Nucleation of superconductivity at a surface in a stepped magnetic field

The linearized Ginzburg–Landau operator H = −∂²/∂x² + (−i∂/∂y − A(x))² acts in the continuum half-plane, with ∂ψ/∂x = 0 at x = 0. The field B = A′ is 0 for 0 < x < 1 and 1 for x > 1, and A(0) = 0. Enclose E, the bottom of the spectrum.

Bounds are rounded outwards (lower ones down, upper ones up), and the least values of G and the parabolas' minima are rounded down. Gaps come from the printed numbers.

Here A = 0 and x − 1 in turn. For ψ = e^(iky)f(x), the potential for f is (A − k)², with lowest level E(k).

From above, take f = 15 − 2x − x² on 0 < x < 3, and 0 elsewhere.
x | ∫f² | ∫f′² | ∫Af² | ∫A²f²
0 to 1 | 2813/15 | 28/3 | 0 | 0
1 to 3 | 1696/15 | 224/3 | 928/15 | 5504/105
The best k is ⟨A⟩ ≈ 0.2058, with energy 0.2794 + 0.1744 − 0.0424, so E ≤ 0.412.

At k = 0.2, for any continuous F, expanding ∫(f′ + Ff)² ≥ 0 bounds E(k) by the least of G = F′ − F² + (A − 0.2)².
x | F | G | least
0 to 0.25 | 0.28x | 0.32 − 0.0784x² | 0.315
0.25 to 0.5 | 0.28x | 0.32 − 0.0784x² | 0.300
0.5 to 0.75 | −0.02 + 0.32x | 0.3596 + 0.0128x − 0.1024x² | 0.311
0.75 to 1 | −0.05 + 0.36x | 0.3975 + 0.036x − 0.1296x² | 0.303
1 to 1.25 | −0.21 + 0.52x | 1.9159 − 2.1816x + 0.7296x² | 0.328
1.25 to 1.5 | −0.26 + 0.56x | 1.9324 − 2.1088x + 0.6864x² | 0.313
1.5 to 1.75 | −0.26 + 0.56x | 1.9324 − 2.1088x + 0.6864x² | 0.312
1.75 to 2 | −0.19 + 0.52x | 1.9239 − 2.2024x + 0.7296x² | 0.304
above 2 | −0.95 + 0.9x | 1.4375 − 0.69x + 0.19x² | 0.817
The boundary term has the right sign, as F(0) = 0 ≥ 0, so E(0.2) ≥ 0.300, against an uncertified estimate of 0.363.

Outside −2.5 ≤ k ≤ 2.5, |A − k| ≥ 2.5 for 0 ≤ x ≤ 1. Any zero of A − k then has 2.5 magnetic lengths of uniform field on each side. Cut out with Neumann ends, that oscillator starts above 0.98|B|, and the potential is higher everywhere else, so E(k) ≥ 0.98. In between, E(k) − k² is a minimum of functions linear in k, so it's concave and lies above its chords. Fine step potentials bound E(k) at each node:
k | E(k) ≥ | parabola below E back to the last node (rounded) | its minimum
−2.5 | 7.013 | – | –
0.1 | 0.368 | k² − 0.1558k + 0.3736 | 0.367 at 0.08
0.19 | 0.363 | k² − 0.3456k + 0.3926 | 0.362 at 0.173
0.3 | 0.373 | k² − 0.3991k + 0.4027 | 0.362 at 0.20
1 | 0.746 | k² − 0.76714k + 0.51314 | 0.366 at 0.38
1.7 | 0.981 | k² − 2.3643k + 2.1103 | 0.712 at 1.18
2.5 | 0.999 | k² − 4.1775k + 5.1928 | 0.829 at 2.09
The weakest stretch, 0.1 to 0.19, gives E ≥ 0.362.

Finite elements at k = 0.184 give E ≤ 0.363296. Adding nodes where the bound is weakest, with each E(k) bounded to five places:
nodes | weakest k | lower | gap/max abs(B) | seconds
2 | 0.60 | −2.7 | 3.1 | 0.5
4 | 1.67 | 0.303 | 0.060 | 0.8
7 | 0.18 | 0.36310 | 2.0e-4 | 1
8 | 0.20 | 0.363243 | 5.3e-5 | 2
With 8 nodes, the parabolas stay above the unrounded upper bound outside [0.17, 0.3], so any minimizing k lies there.

At k = 0.184, ⟨x⟩ ≈ 0.84, ⟨(A − k)²⟩ ≈ 0.122 and E″ ≈ 1.6, and the regions hold 0.6447 and 0.3553 of the state (uncertified). The band dips at least 0.636 below the bulk Landau level 1.